Order of two Bloch levels at Γ in a tetragonal lattice with space group P4̄2₁m

A particle in the infinite continuum has H = −∇² + V, with

V = 0.3 C₁ − 0.6 C₂ + 0.6 C₃
C₁ = cos x sin z − cos y sin z
C₂ = cos x cos y cos z
C₃ = sin x sin y sin z

The coordinates are the phases bᵢ·r of the cell's reciprocal basis, so ∇² = ∂x² + ∂y² + 1.5∂z², with energies in units of ħ²b₁²/2m. Reciprocal vectors G = (h, j, l) have integer entries, and |G|² = h² + j² + 1.5l².

At Bloch vector k = (0, 0, 0), sector A is odd under (x, y, z) → (−y + π, −x + π, z) and (−x, −y, z). Sector B is odd under (−y + π, −x + π, z) and (−x + π, y + π, −z). Bound their lowest levels, E_A and E_B, and Δ = E_B − E_A.

Bounds are rounded outwards (lower ones down, upper ones up), and each term in a sum's upper bound is rounded up. Percentages and bounds on Δ come from the printed numbers.

Term by term V ≥ −(0.3×2 + 0.6×1 + 0.6×1) = −1.8, and subdividing the cell proves V ≥ v = −0.849.

Sector A has symmetrized waves of kinetic energy 1, 2, 2.5, …, of which eight are needed.

function | kinetic energy t | mean square
f₁ = sin x − sin y | 1 | 1
f₂ = sin x sin z − sin y sin z | 2.5 | 1/2
f₃ = sin(x + y) sin z | 3.5 | 1/4
f₄ = sin 2x sin z + sin 2y sin z | 5.5 | 1/2
f₅ = sin(2x + y) sin z − sin(x + 2y) sin z | 6.5 | 1/2
f₆ = sin(2x + y) cos z − sin(x + 2y) cos z | 6.5 | 1/2
f₇ = sin(2x − y) sin z + sin(x − 2y) sin z | 6.5 | 1/2
f₈ = sin(2x − y) cos z + sin(x − 2y) cos z | 6.5 | 1/2

C₁f₁ = −f₃ + (1/2) f₄
C₂f₁ = (1/4) f₆ + (1/4) f₈
C₃f₁ = −(1/2) f₂ − (1/4) f₅ + (1/4) f₇
Vf₁ = −0.3 f₂ − 0.3 f₃ + 0.15 f₄ − 0.15 f₅ − 0.15 f₆ + 0.15 f₇ − 0.15 f₈

So f₁ has energy θ = 1, and squared couplings (after normalization) w₂ = 0.3²/2 = 0.045, w₃ = 0.3²/4 = 0.0225, w₄ = 0.15²/2 = 0.01125, w₅ = 0.15²/2 = 0.01125, w₆ = 0.15²/2 = 0.01125, w₇ = 0.15²/2 = 0.01125 and w₈ = 0.15²/2 = 0.01125. Orthogonal to f₁, H ≥ t + v ≥ 2 − 0.849 = 1.151. By the Schur complement, any E below 1.151 with Σ w/(t + v − E) ≤ θ − E is a lower bound. At E = 0.913 the sum is 0.045/0.738 + 0.0225/1.738 + 0.01125/3.738 + 0.045/4.738 ≤ 0.0610 + 0.0130 + 0.0031 + 0.0095 = 0.0866, and θ − E = 0.087, so E_A ≥ 0.913. Temple's inequality, with variance Σw = 0.12375 and the second level at least 1.151, gives 1 − 0.12375/0.151 ≥ 0.180. V averages 0 in f₂, so f₁ + u f₂ has energy (1 − 0.3 u + 1.25 u²)/(1 + 0.5 u²), and u = 0.2 gives E_A ≤ 0.971.

Sector B starts at t = 1, 2.5, 5, …, of which five are needed.

function | t | mean square
g₁ = cos x + cos y | 1 | 1
g₂ = cos x cos z + cos y cos z | 2.5 | 1/2
g₃ = cos 2x sin z − cos 2y sin z | 5.5 | 1/2
g₄ = cos 2x cos y cos z + cos x cos 2y cos z | 6.5 | 1/4
g₅ = sin 2x sin y sin z + sin x sin 2y sin z | 6.5 | 1/4

C₁g₁ = (1/2) g₃
C₂g₁ = (1/2) g₂ + (1/2) g₄
C₃g₁ = (1/2) g₅
Vg₁ = −0.3 g₂ + 0.15 g₃ − 0.3 g₄ + 0.3 g₅

Here θ = 1, and w₂ = 0.3²/2 = 0.045, w₃ = 0.15²/2 = 0.01125, w₄ = 0.3²/4 = 0.0225 and w₅ = 0.3²/4 = 0.0225. E must stay below 2.5 − 0.849 = 1.651. At E = 0.925 the sum is 0.045/0.726 + 0.01125/3.726 + 0.045/4.726 ≤ 0.0620 + 0.0031 + 0.0096 = 0.0747, and θ − E = 0.075, so E_B ≥ 0.925. Temple's inequality, with variance Σw = 0.10125, gives 1 − 0.10125/0.651 ≥ 0.844. V averages 0 in g₂, so g₁ + u g₂ has energy (1 − 0.3 u + 1.25 u²)/(1 + 0.5 u²), and u = 0.2 gives E_B ≤ 0.971.

So far −0.046 ≤ Δ ≤ 0.058, which leaves the order open. Now let P project on a sector's n functions of least kinetic energy, listed above or not. Ritz's upper bound ignores the rest. Schur's lower bound keeps the couplings to them, but lowers V to −0.849 among them. Aronszajn's lowers W = V + 0.849 ≥ 0 to WP(PWP)⁻¹PW, and also bounds the second level, which Temple's inequality needs.

sector | n | Ritz (upper) | Schur | Aronszajn | Temple | (upper − best lower)/splitting | time
A | 1 | 1.000 | 0.913 | 0.920 | 0.180 | 850% | 5 ms
A | 4 | 0.971 | 0.944 | 0.945 | 0.888 | 276% | 4 ms
A | 9 | 0.962 | 0.948 | 0.948 | 0.903 | 149% | 5 ms
A | 20 | 0.95066 | 0.95054 | 0.95054 | 0.94956 | 1.3% | 6 ms
A | 47 | 0.9505551 | 0.9505499 | 0.9505500 | 0.9504798 | 0.054% | 10 ms
A | 104 | 0.95055027 | 0.95055026 | 0.95055026 | 0.95055016 | 0.00011% | 25 ms
B | 1 | 1.000 | 0.925 | 0.931 | 0.866 | 733% | 5 ms
B | 3 | 0.971 | 0.957 | 0.958 | 0.934 | 138% | 4 ms
B | 7 | 0.960045 | 0.959952 | 0.959953 | 0.959492 | 0.98% | 4 ms
B | 16 | 0.9599654 | 0.9599602 | 0.9599603 | 0.9599181 | 0.054% | 5 ms
B | 36 | 0.95996059 | 0.95996057 | 0.95996057 | 0.95996045 | 0.00021% | 7 ms

Hence 0.00941030 ≤ Δ ≤ 0.00941033, and A is lower. Among all the levels at this k (uncertified), E_A is shared by bands 3 and 4 and E_B is band 5.

First-order perturbation theory gives Δ = 0, missing the splitting. Second order gives 1 − 0.045/1.5 − 0.0225/2.5 − 0.01125/4.5 − 0.045/5.5 ≈ 0.950318 for A, which is provably too low, by about 2.5% of |Δ|. For B it gives 1 − 0.045/1.5 − 0.01125/4.5 − 0.045/5.5 ≈ 0.959318, which is provably too low, by about 6.8% of |Δ|.

Against E_A ≈ 0.95055, at n = 9 the Ritz value, 0.96123, is 0.01068 too high and the Schur bound, 0.94858, is 0.00197 too low. The omitted part of the state has mean kinetic energy 6.3 and mean potential −0.04 (uncertified), where the bound assumes −0.849. Giving every omitted function the least of their kinetic energies, 5.5, makes the Schur bound 0.94590, which multiplies its error by 2.4. Using the floor −1.8 instead makes the Schur bound 0.94511, which multiplies its error by 2.8.